A lower bound on the ³S° energy of Se²⁸⁺ from three moments of the distance between electrons

In Se²⁸⁺, N = 6 electrons move around a fixed nucleus of charge Z = 34. In atomic units their nonrelativistic Hamiltonian is H = Σ h_i + Σ 1/r_ij, with h = −½∇² − Z/r and the second sum over the 15 pairs. We bound E, the lowest energy with total spin S = 1, orbital angular momentum L = 0 and odd parity, in the continuum and not just in a basis set. H conserves those and the z components of S and L, so we fix them all. States and levels of H always mean those of this sector. Working is shown rounded, but the final bounds have been verified in interval arithmetic from the exact integrals. Bounds on E are rounded outwards, and the windows between them come from the printed numbers. Some other working uses unrounded values, so its last digits may not match, and a number printed as zero may only be small.

Shells and pairs
The levels of h are −Z²/2n², which is −578 for the K shell (1s) and −144.5 for the L shell (2s and 2p). Call everything orthogonal to them external, or X. There h ≥ −Z²/18 = −64.2. The lowest occupation of the shells is K²L⁴, with a one-electron energy of −(3/2)Z² = −1734. Its only ³S° term comes from the configuration 1s² 2s 2p³.

The mean of any function of r₁₂ in a pair state is a combination of the direct and exchange radial integrals F^k and G^k of its k-th Legendre component. For Z = 1 these are:
integral | r₁₂ | 1/r₁₂ | 1/r₁₂²
F⁰(1s,1s) | 35/16 | 5/8 | 2/3
F⁰(1s,2s) | 1007/162 | 17/81 | 0.09007
G⁰(1s,2s) | −896/19683 | 16/729 | 512/10935
F⁰(1s,2p) | 2549/486 | 59/243 | 0.08833
G¹(1s,2p) | −896/2187 | 112/2187 | 256/3645
F⁰(2s,2s) | 2167/256 | 77/512 | 4/105
F⁰(2s,2p) | 2001/256 | 83/512 | 17/420
G¹(2s,2p) | −837/256 | 45/512 | 3/56
F⁰(2p,2p) | 1815/256 | 93/512 | 11/210
F²(2p,2p) | −165/256 | 45/512 | 2/21

They scale as 1/Z, Z and Z². Here are the pair states at Z = 34, with the mean number of pairs that the ³S° term has in each.
pair | number | integrals | ⟨r₁₂⟩ | ⟨1/r₁₂⟩ | ⟨1/r₁₂²⟩
1s² ¹S | 1 | F⁰ | 0.06434 | 21.25 | 770.7
1s2s ¹S | 1/2 | F⁰ + G⁰ | 0.1815 | 7.882 | 158.2
1s2s ³S | 3/2 | F⁰ − G⁰ | 0.1842 | 6.390 | 49.99
1s2p ¹P° | 3/2 | F⁰ + (1/3)G¹ | 0.1502 | 8.836 | 129.2
1s2p ³P° | 9/2 | F⁰ − (1/3)G¹ | 0.1583 | 7.675 | 75.05
2s² ¹S | 0 | F⁰ | 0.2490 | 5.113 | 44.04
2s2p ¹P° | 2 | F⁰ + (1/3)G¹ | 0.1978 | 6.508 | 67.43
2s2p ³P° | 1 | F⁰ − (1/3)G¹ | 0.2619 | 4.516 | 26.15
2p² ¹S | 0 | F⁰ + (2/5)F² | 0.2009 | 7.371 | 104.6
2p² ³P | 3 | F⁰ − (1/5)F² | 0.2123 | 5.578 | 38.53
2p² ¹D | 0 | F⁰ + (1/25)F² | 0.2078 | 6.295 | 64.96
The pairs 2s² ¹S and 2p² ¹S have the same symmetry. The element between them, −G¹(2s,2p)/√3, is 0.05552 for r₁₂ and −1.725 for 1/r₁₂.

The upper bound
Summed over the pairs, the repulsion is 21.25 + (1/2)·7.882 + (3/2)·6.390 + (3/2)·8.836 + (9/2)·7.675 + 2·6.508 + 4.516 + 3·5.578 = 116.8, so the hydrogenic state has the energy −1617.2. With Z − q in place of Z in its orbitals, it has −(3/2)(Z² − q²) + 3.436(Z − q). That is least at q = 1.15, and gives E ≤ −1619.1. Hydrogenic orbitals with the separate charges 33.6 for 1s, 32.3 for 2s and 31.4 for 2p, made orthogonal in order of n, give E ≤ −1620.4.

A first lower bound
Bazley's inequality says that 1/r₁₂ ≥ Π(Π r₁₂ Π)⁻¹Π for any projector Π on pair states. For each pair we may choose Π according to where the other electrons are, since that commutes with everything that acts on the pair. Take Π to project on the KK, KL or LL pair states, whichever makes the number of K electrons 2. The resulting Hamiltonian conserves the occupation of the shells. With two K electrons, each pair within the K and L shells keeps a repulsion of 1/⟨r₁₂⟩. The exception is 2s² ¹S with 2p² ¹S, whose 2 × 2 matrix has to be inverted. That gives them 4.280 and 5.303, with −1.183 between them. All other pairs keep nothing.

In K²L⁴ the repulsion kept is 15.54 + (1/2)·5.510 + (3/2)·5.430 + (3/2)·6.656 + (9/2)·6.318 + 2·5.055 + 3.818 + 3·4.710 = 92.9, which gives an energy of −1641.1. In K²L³X, the K and L electrons must have spin 1/2 or 3/2. Of such terms, 1s² 2s² 2p with 1s² 2p³ ²P° keeps the least repulsion, 15.54 + 5.510 + 3·5.430 + (1/2)·6.656 + (3/2)·6.318 + 4.280 + (1/2)·5.055 + (3/2)·3.818 = 62.7 in 1s² 2s² 2p, likewise 68.6 in 1s² 2p³, and −1.0 between them. The lower eigenvalue of that matrix is 62.5. In the same way, each other occupation that occurs in the sector has a floor under its energy.
occupation | one-electron energy ≥ | lowest term | repulsion kept | floor
K²L³X | −1653.7 | 1s² 2s² 2p with 1s² 2p³ ²P° | 62.5 | −1591.2
K²L²X² | −1573.4 | 1s² 2s² with 1s² 2p² ¹S | 41.3 | −1532.1
KL⁵ | −1300.5 | – | 0 | −1300.5
KL⁴X | −1220.2 | – | 0 | −1220.2
KL³X² | −1139.9 | – | 0 | −1139.9
L⁵X | −786.7 | – | 0 | −786.7
L⁴X² | −706.4 | – | 0 | −706.4
Of the remaining occupations that symmetry doesn't rule out, K²LX³ has the lowest floor, −1466.7.
Every floor is higher, so E ≥ −1641.1.

Spending the spare energy
The other occupations have energy to spare, and we can trade it for more repulsion in the lowest one. Write V = 1/r₁₂, W = Π(Π r₁₂ Π)⁻¹Π and Q = 1 − Π. Bazley's inequality loses Δ = ΠVΠ − W. For any operator Y, expanding (1 − r₁₂Y)†V(1 − r₁₂Y) ≥ 0 gives V ≥ Y + Y† − Y†r₁₂Y. With Y = (1 − τ)W + τVΠ, that is V ≥ ΠVΠ − (1 − τ)²Δ + τ(QVΠ + ΠVQ). The last term takes the pair out of Π, and we remove it by completing a square with any κ > 0:
V ≥ ΠVΠ − (1 − τ)²Δ − τ²σ²/κ − κQ, where σ² = ΠV²Π − (ΠVΠ)².
The best τ is Δκ/(Δκ + σ²), which recovers τΔ. In return, a pair that is outside Π now attracts with strength κ. We use this only where the other electrons' shells are those of K²L⁴ less a pair in Π, with its own κ and τ for KK, KL and LL pairs, and keep Bazley's inequality elsewhere.

For example, 1s2p ³P° has Δ = 7.675 − 1/0.1583 = 1.36 and σ² = 75.05 − 7.675² = 16.1. For small κ a class of pairs recovers about κΔ²/σ². Summed over the pairs:
pairs | Δ | σ² | Δ²/σ²
KK | 5.71 | 319 | 0.10
KL | 12.0 | 211 | 0.68
LL | 6.21 | 78.2 | 0.49

Each other occupation pays for every pair whose removal leaves the same shells as removing a pair from K²L⁴. Its spare energy, the height of its floor above −1641.1, has to cover both that payment and the gain in the bound.
occupation | spare energy | payment
K²L³X | 49.9 | 2κ_KL + 3κ_LL
K²L²X² | 109.0 | κ_LL
KL⁵ | 340.6 | 5κ_KK + 10κ_KL
KL⁴X | 420.9 | κ_KK + 4κ_KL
KL³X² | 501.1 | κ_KL
L⁵X | 854.4 | 5κ_KK
L⁴X² | 934.6 | κ_KK

The occupation with the least to spare for each payment is K²L³X. A unit of its spare energy buys at first 0.68/2 = 0.34 from KL pairs or 0.49/3 = 0.16 from LL pairs. It pays nothing for KK pairs, so only the other occupations limit κ_KK. We optimize the prices in several forms, to two digits, and note which occupation has the least left over.
form | κ_KK | κ_KL | κ_LL | least left over | gain
all equal | 8.5 | 8.5 | 8.5 | K²L³X | 7.2
only KK pairs | 67 | 0 | 0 | KL⁵ | 3.1
only KK and KL pairs | 25 | 20 | 0 | K²L³X | 8.1
only KK and LL pairs | 66 | 0 | 14 | K²L³X | 6.4
all free | 42 | 12 | 5.2 | K²L³X | 9.1

The proof
KK pairs: σ²/κ is 319/42 = 7.60, so take τ = 0.43 ≈ 5.71/(5.71 + 7.60). The loss is 0.57²·5.71 + 0.43²·7.60 = 3.26.
KL pairs: σ²/κ is 211/12 = 17.6, so take τ = 0.41 ≈ 12.0/(12.0 + 17.6). The loss is 0.59²·12.0 + 0.41²·17.6 = 7.13.
LL pairs: σ²/κ is 78.2/5.2 = 15.0, so take τ = 0.29 ≈ 6.21/(6.21 + 15.0). The loss is 0.71²·6.21 + 0.29²·15.0 = 4.39.
So K²L⁴ keeps a repulsion of 116.8 − 14.8 = 102.0, for an energy of −1632.0. After paying, the lowest other floors are −1591.2 − 2·12 − 3·5.2 = −1630.8 for K²L³X, −1300.5 − 5·42 − 10·12 = −1630.5 for KL⁵ and −1532.1 − 5.2 = −1537.3 for K²L²X².

Result
−1632.0 ≤ E ≤ −1620.4. The window of 11.6 is 9.9% of the hydrogenic state's repulsion, where Bazley's inequality alone left 20.7.